Proving Temple's hypothesis for ¹A′, ³A′ and ³A″ in BLiH⁷⁺ (equilateral triangle, R = 0.8 bohr)

Two electrons move in the continuum around fixed nuclei: B, Li and H form an equilateral triangle of side R, where R = 0.8. In atomic units Ĥ = h₁ + h₂ + 1/r₁₂, with h = −∇²/2 − 5/r_B − 3/r_Li − 1/r_H. Energies omit the nuclear repulsion, 3/0.8 + 5/0.8 + 15/0.8 = 28.75. The point group is Cs, with B at (0.32, 0, 0), Li at (−0.46, 0.19, 0) and H at (−0.23, −0.58, 0). In each of the sectors ¹A′ (totally symmetric), ³A′ and ³A″ (transforming like z), the levels are E₀ ≤ E₁ ≤ …, with each multiplet counted once. How much repulsion must a bound on E₁ keep for Temple's inequality to bound E₀?

Bounds are rounded outwards (lower ones and ρ down, upper ones up). Gaps and widths come from the printed numbers, and the gaps are rounded up.

For a normalized ψ of K symmetrized correlated Gaussians, λ = ⟨Ĥ⟩ is an upper bound and r = (Ĥ − λ)ψ is the residual. If λ < ρ ≤ E₁, then (Ĥ − E₀)(Ĥ − ρ) ≥ 0, which gives Temple's E₀ ≥ λ − ‖r‖²/(ρ − λ). Even with half its kinetic energy, h is certified to stay above −32. So with T the electrons' kinetic energy and any s > 0, Ĥ + c ≥ (T + s)/2 for c = 64 + s/2. Dividing the product by Ĥ + c discounts the residual's short wavelengths, and gives the weighted bound E₀ ≥ λ − μ(ρ + c)/(ρ − λ) for a certified μ ≥ 2⟨r|(T + s)⁻¹|r⟩. Both norms are rounded up far enough to cover the rounding of λ.

The states of h below −1.87 are counted by the eigenvalues above 1 of its Birman–Schwinger kernel. Expanding that in 1950 Sturmians, with a bound on the rest, shows that eigenvalue number 31 is at most 0.975, so there are only 30: 20×a′ + 10×a″. Gaussian orbitals |i⟩ approximate those, and 6×a′ + 3×a″ more, marked °, allow for correlation. Bounds on their residuals prove h ≥ Σ eᵢ|i⟩⟨i| − 1.87(1 − P), where P projects on all 39. These are the main ones used below, with their radius about the centre of charge, their mean inverse distance from each kind of centre (which shows where they sit) and their e:

orbital | √⟨r²⟩ | ⟨1/r_B⟩ | ⟨1/r_Li⟩ | ⟨1/r_H⟩ | e
1a′ | 0.447 | 4.87 | 1.38 | 1.30 | −17.687
2a′ | 0.644 | 1.68 | 3.21 | 1.33 | −11.242
3a′ | 0.822 | 1.45 | 1.27 | 1.87 | −7.823
1a″ | 0.856 | 1.47 | 1.20 | 1.10 | −7.260
4a′ | 1.2 | 1.41 | 0.86 | 0.85 | −6.173
5a′ | 1.1 | 1.28 | 1.38 | 1.06 | −5.205
6a′ | 1.3 | 0.97 | 1.07 | 1.06 | −4.750
2a″ | 1.3 | 0.97 | 1.00 | 0.83 | −4.464
3a″ | 1.4 | 0.84 | 0.80 | 0.88 | −4.083
9a′ | 1.8 | 0.75 | 0.68 | 0.82 | −3.755
4a″ | 1.9 | 0.75 | 0.67 | 0.63 | −3.613
6a″ | 2.2 | 0.56 | 0.56 | 0.55 | −2.532
7a″ | 2.4 | 0.55 | 0.55 | 0.50 | −2.497
19a′ | 3.1 | 0.45 | 0.42 | 0.48 | −2.206
21a′° | 1.3 | 2.17 | 2.36 | 1.12 | −1.339
11a″° | 1.4 | 1.56 | 1.59 | 1.00 | −0.814
24a′° | 1.4 | 1.94 | 2.04 | 1.19 | −0.591
25a′° | 1.5 | 1.87 | 1.34 | 1.17 | −0.383

Without repulsion a configuration has its bare energy, the sum of its e. A state with an electron outside P is only known to lie above −17.687 − 1.87 = −19.557, a ceiling on every bound from these orbitals. Bazley's projection restores part of the repulsion: by Cauchy–Schwarz, 1/r₁₂ is at least the operator that is (Q r₁₂ Q)⁻¹ on a set Q of configurations and 0 elsewhere, so that replacement lowers every level. A bound is set either by an eigenvalue of the matrix inside Q or by something left outside. Q starts from the lowest two configurations. Each later step adds the lowest one outside if that holds the bound down, and otherwise the one that gains most at that step. The first few give a certificate: with their bare energies D on a diagonal and a rounded matrix M ≥ Q r₁₂ Q, completing squares in D + M⁻¹ − x leaves as many negative ones as there are eigenvalues below x. That is done with the exact M⁻¹ and shown rounded, without terms under 0.0005, and rounding M and x can leave it a little below the table's row for the same configurations. The conclusions use each table's last row, and not these short certificates. Each table also shows how far below λ the two bounds on E₀ fall with that ρ, rounded up.

¹A′ has 26·27/2 (a′⊗a′) + 13·14/2 (a″⊗a″) = 442 configurations. With K = 256 (57 s), λ = −32.4724832, ‖r‖² = 2.54, s = 20, c = 74 and μ = 7.46×10⁻⁶.

added to Q | its bare energy | ρ set by | ρ | ρ − λ | Temple gap | weighted gap
nothing |  | 1a′ 2a′ | −28.929 | 3.5434832 | 0.717 | 0.0000949
(1a′)² | −17.687 − 17.687 = −35.374 | 1a′ 2a′ | −28.929 | 3.5434832 | 0.717 | 0.0000949
1a′ 2a′ | −17.687 − 11.242 = −28.929 | Q's matrix | −27.577 | 4.8954832 | 0.519 | 0.0000708
1a′ 5a′ | −17.687 − 5.205 = −22.892 | Q's matrix | −27.551 | 4.9214832 | 0.517 | 0.0000705
1a′ 6a′ | −17.687 − 4.750 = −22.437 | Q's matrix | −27.532 | 4.9404832 | 0.515 | 0.0000702
1a′ 24a′° | −17.687 − 0.591 = −18.278 | Q's matrix | −27.514 | 4.9584832 | 0.513 | 0.0000700
1a′ 21a′° | −17.687 − 1.339 = −19.026 | Q's matrix | −27.498 | 4.9744832 | 0.511 | 0.0000698
all 442 |  | Q's matrix | −27.335 | 5.1374832 | 0.495 | 0.0000678

Dropping the repulsion already gives ρ > λ. For the first three, with x = −27.553:

rows of M | rows of M⁻¹, to four decimals | diagonal of D + M⁻¹ − x
0.455  −0.114  −0.011 | 2.2859  0.3452  0.0665 | −5.5351
−0.114  0.780  −0.130 | 0.3452  1.3611  0.1716 | −0.0149
−0.011  −0.130  1.053 | 0.0665  0.1716  0.9716 | 5.6326

The quadratic form is about 5.633(v₃ + 0.012v₁ + 0.030v₂)² − 5.536(v₁ − 0.062v₂)² + 0.0011v₂². Outside Q nothing is below 1a′ 3a′ at −25.510, so E₁ ≥ −27.553, against the table's −27.551.

³A′ has 26·25/2 (a′⊗a′) + 13·12/2 (a″⊗a″) = 403 configurations. With K = 256 (44 s), λ = −27.622360, ‖r‖² = 2.44, s = 20, c = 74 and μ = 1.90×10⁻⁵.

added to Q | its bare energy | ρ set by | ρ | ρ − λ | Temple gap | weighted gap
nothing |  | 1a′ 3a′ | −25.510 | 2.112360 | 1.16 | 0.000437
1a′ 2a′ | −17.687 − 11.242 = −28.929 | 1a′ 3a′ | −25.510 | 2.112360 | 1.16 | 0.000437
1a′ 3a′ | −17.687 − 7.823 = −25.510 | Q's matrix | −24.409 | 3.213360 | 0.760 | 0.000294
1a′ 9a′ | −17.687 − 3.755 = −21.442 | Q's matrix | −24.384 | 3.238360 | 0.754 | 0.000292
1a′ 25a′° | −17.687 − 0.383 = −18.070 | Q's matrix | −24.372 | 3.250360 | 0.751 | 0.000291
1a′ 19a′ | −17.687 − 2.206 = −19.893 | Q's matrix | −24.357 | 3.265360 | 0.748 | 0.000289
3a′ 4a′ | −7.823 − 6.173 = −13.996 | Q's matrix | −24.346 | 3.276360 | 0.745 | 0.000288
all 403 |  | Q's matrix | −24.281 | 3.341360 | 0.731 | 0.000283

Dropping the repulsion already gives ρ > λ. For the first three, with x = −24.385:

rows of M | rows of M⁻¹, to four decimals | diagonal of D + M⁻¹ − x
0.882  −0.002  0.005 | 1.1338  0.0018  −0.0030 | −3.4102
−0.002  0.908  −0.204 | 0.0018  1.1312  0.1328 | 0.0062
0.005  −0.204  1.738 | −0.0030  0.1328  0.5910 | 3.5340

The quadratic form is about 3.534(v₃ − 0.001v₁ + 0.038v₂)² − 3.410(v₁ − 0.001v₂)² + 0.0012v₂². Outside Q nothing is below 1a′ 4a′ at −23.860, so E₁ ≥ −24.385, against the table's −24.384.

³A″ has 26·13 (a′⊗a″) = 338 configurations. With K = 256 (68 s), λ = −23.66634, ‖r‖² = 3.38, s = 20, c = 74 and μ = 5.37×10⁻⁵.

added to Q | its bare energy | ρ set by | ρ | ρ − λ | Temple gap | weighted gap
nothing |  | 1a′ 2a″ | −22.151 | 1.51534 | 2.24 | 0.00184
1a′ 1a″ | −17.687 − 7.260 = −24.947 | 1a′ 2a″ | −22.151 | 1.51534 | 2.24 | 0.00184
1a′ 2a″ | −17.687 − 4.464 = −22.151 | 1a′ 3a″ | −21.770 | 1.89634 | 1.79 | 0.00148
1a′ 3a″ | −17.687 − 4.083 = −21.770 | Q's matrix | −21.362 | 2.30434 | 1.47 | 0.00123
1a′ 7a″ | −17.687 − 2.497 = −20.184 | Q's matrix | −21.345 | 2.32134 | 1.46 | 0.00122
1a′ 11a″° | −17.687 − 0.814 = −18.501 | Q's matrix | −21.321 | 2.34534 | 1.45 | 0.00121
1a′ 6a″ | −17.687 − 2.532 = −20.219 | Q's matrix | −21.309 | 2.35734 | 1.44 | 0.00121
all 338 |  | Q's matrix | −21.286 | 2.38034 | 1.42 | 0.00119

Dropping the repulsion already gives ρ > λ. For the first three, with x = −21.363:

rows of M | rows of M⁻¹, to four decimals | diagonal of D + M⁻¹ − x
0.911  −0.114  −0.024 | 1.1105  0.0982  0.0190 | −2.4735
−0.114  1.288  0.003 | 0.0982  0.7851  0.0000 | −0.0029
−0.024  0.003  1.385 | 0.0190  0.0000  0.7224 | 0.3154

The quadratic form is about −2.474(v₁ − 0.040v₂ − 0.008v₃)² + 0.315(v₃ + 0.002v₂)² + 0.0010v₂². Outside Q nothing is below 1a′ 4a″ at −21.300, so E₁ ≥ −21.363, against the table's −21.362.

Below, E₀ is enclosed by λ and the smallest gap. Separate Ritz calculations bound E₁ from above. The width of E₀'s enclosure is given relative to the ionization energy (the ion's ground energy, from a separate trial function, less this level's upper bound: −17.660 + 32.472 = 14.812 for ¹A′, −17.660 + 27.622 = 9.962 for ³A′, −17.660 + 23.666 = 6.006 for ³A″).

sector | leading configurations of E₀ → E₁ (uncertified) | E₀ | width | E₁ | E₁ − E₀
¹A′ | (1a′)² (98%) → 1a′ 2a′ (97%) | [−32.4725510, −32.4724832] | 0.00046% | [−27.335, −27.175] | [5.137, 5.298]
³A′ | 1a′ 2a′ (over 99%) → 1a′ 3a′ (99%) | [−27.622643, −27.622360] | 0.0028% | [−24.281, −24.229] | [3.341, 3.394]
³A″ | 1a′ 1a″ (99%) → 1a′ 2a″ (97%) | [−23.66753, −23.66634] | 0.020% | [−21.286, −21.222] | [2.380, 2.446]

The second Ritz value of ψ's Gaussians, −24.033 in ³A′ and −21.175 in ³A″, is above E₁ and would be a false ρ. The lowest triplet is ³A′, as the same methods give ³A″ ≥ −23.66753.